Laser alignment of bromodichloroamine at 5 GW/cm²

Treat bromodichloroamine (SMILES ClN(Cl)Br) as a rigid rotor with polarizabilities 12.19, 10.82 and 7.09 Å³ along its principal axes of inertia a, b and c (B3LYP/def2-TZVPPD), in a linearly polarized, nonresonant laser. With no angular momentum about the polarization, a state is a function of the polarization's direction n = (x, y, z) in that frame. In GHz, with L = −i n×∇ on the unit sphere, rounded rotational constants, a coupling of 0.3163 per Å³·GW/cm² and an isotropic shift dropped,

H = 3.41 L_x² + 1.86 L_y² + 1.23 L_z² − 8.07x² − 5.9y².

Ignoring nuclear spin, bound the ground level E, the distance δ to the lowest level that is odd under n → −n, and the alignment ⟨x²⟩. All claims are about this model, not about experiment.

Bounds, including derived ones, are rounded outwards (lower ones down, upper ones up). Percentages come from the printed numbers.

Write X = x², Y = y² and Z = z², so that X + Y + Z = 1. Since ‖(iL_x − w·yz)ψ‖² ≥ 0, L_x² ≥ w(Z − Y) − w²YZ for any real w, and cyclically for the other axes. The choices w = (−0.494, 1.24, −0.746) give

3.41 L_x² ≥ −1.68454(Z − Y) − 0.83216276YZ,
1.86 L_y² ≥ 2.3064(X − Z) − 2.859936ZX,
1.23 L_z² ≥ −0.91758(Y − X) − 0.68451468XY,

so H ≥ U ≈ −4.846X − 5.133Y − 3.9909Z − 0.8322YZ − 2.8599ZX − 0.6845XY. A quadratic on a triangle is lowest at a corner, or at a stationary point of an edge or of the inside. The corners give −4.8460, −5.1330 and −3.9909, and the stationary points −5.1974 at (0.649, 0, 0.351), −5.1907 at (0.29, 0.71, 0) and −5.2000 at (0.517, 0.252, 0.231). Hence E ≥ −5.201, where the potential alone gives −8.07.

The table shows what each square is worth, with the other w's optimized again. If the w's add to zero, U is the local energy of the exponential of a quadratic form, as in Barta's method. Slack is the distance to the best upper bound below, −5.0051224, relative to the zero-point energy 3.06.

choice | bound | slack
all three free | −5.201 | 6.4%
sum zero: (−0.494, 1.24, −0.746) | −5.201 | 6.4%
without 3.41 L_x² | −5.648 | 21%
without 1.86 L_y² | −5.968 | 31%
without 1.23 L_z² | −5.536 | 17%

Here the third free parameter gains almost nothing over Barta's form.

From above, a constant has energy −13.97/3, so E ≤ −4.656, too high by 11% of the zero-point energy. To converge, keep the spherical harmonics of one parity up to degree J (Ritz's upper bound), and among the rest replace the potential by −8.07. That lowers H and leaves only degree J + 2 coupled, while higher degrees lie above 1.23(J + 4)(J + 5) − 8.07.

J (even, odd) | E | odd level | δ | time
0, 1 | [−5.15, −4.65] | [−3.10, −2.93] | [1.55, 2.22] | 10 ms
2, 3 | [−5.0054, −5.0027] | [−3.06570, −3.06528] | [1.9370, 1.9402] | 10 ms
4, 5 | [−5.0051252, −5.0051224] | [−3.06566313, −3.06566289] | [1.93945, 1.93947] | 10 ms

This passes the three squares at J = 0. Without the laser δ would be 3.09, so it is now 0.63 of that. E is concave in the coefficient 8.07 of −x², with slope −⟨x²⟩. It is at least −4.97066 at 7.99 and −5.03976 at 8.15, and at most −5.00512 midway. So (−4.97066 + 5.00512)/0.08 ≤ ⟨x²⟩ ≤ (−5.00512 + 5.03976)/0.08, and the a axis of bromodichloroamine has 0.4307 ≤ ⟨x²⟩ ≤ 0.4330. The last Ritz state has means (0.432, 0.314, 0.254) for (X, Y, Z), uncertified.

Gaps and ratios use the printed bounds unless stated. Intermediate decimals and uncertified values are each rounded from full precision.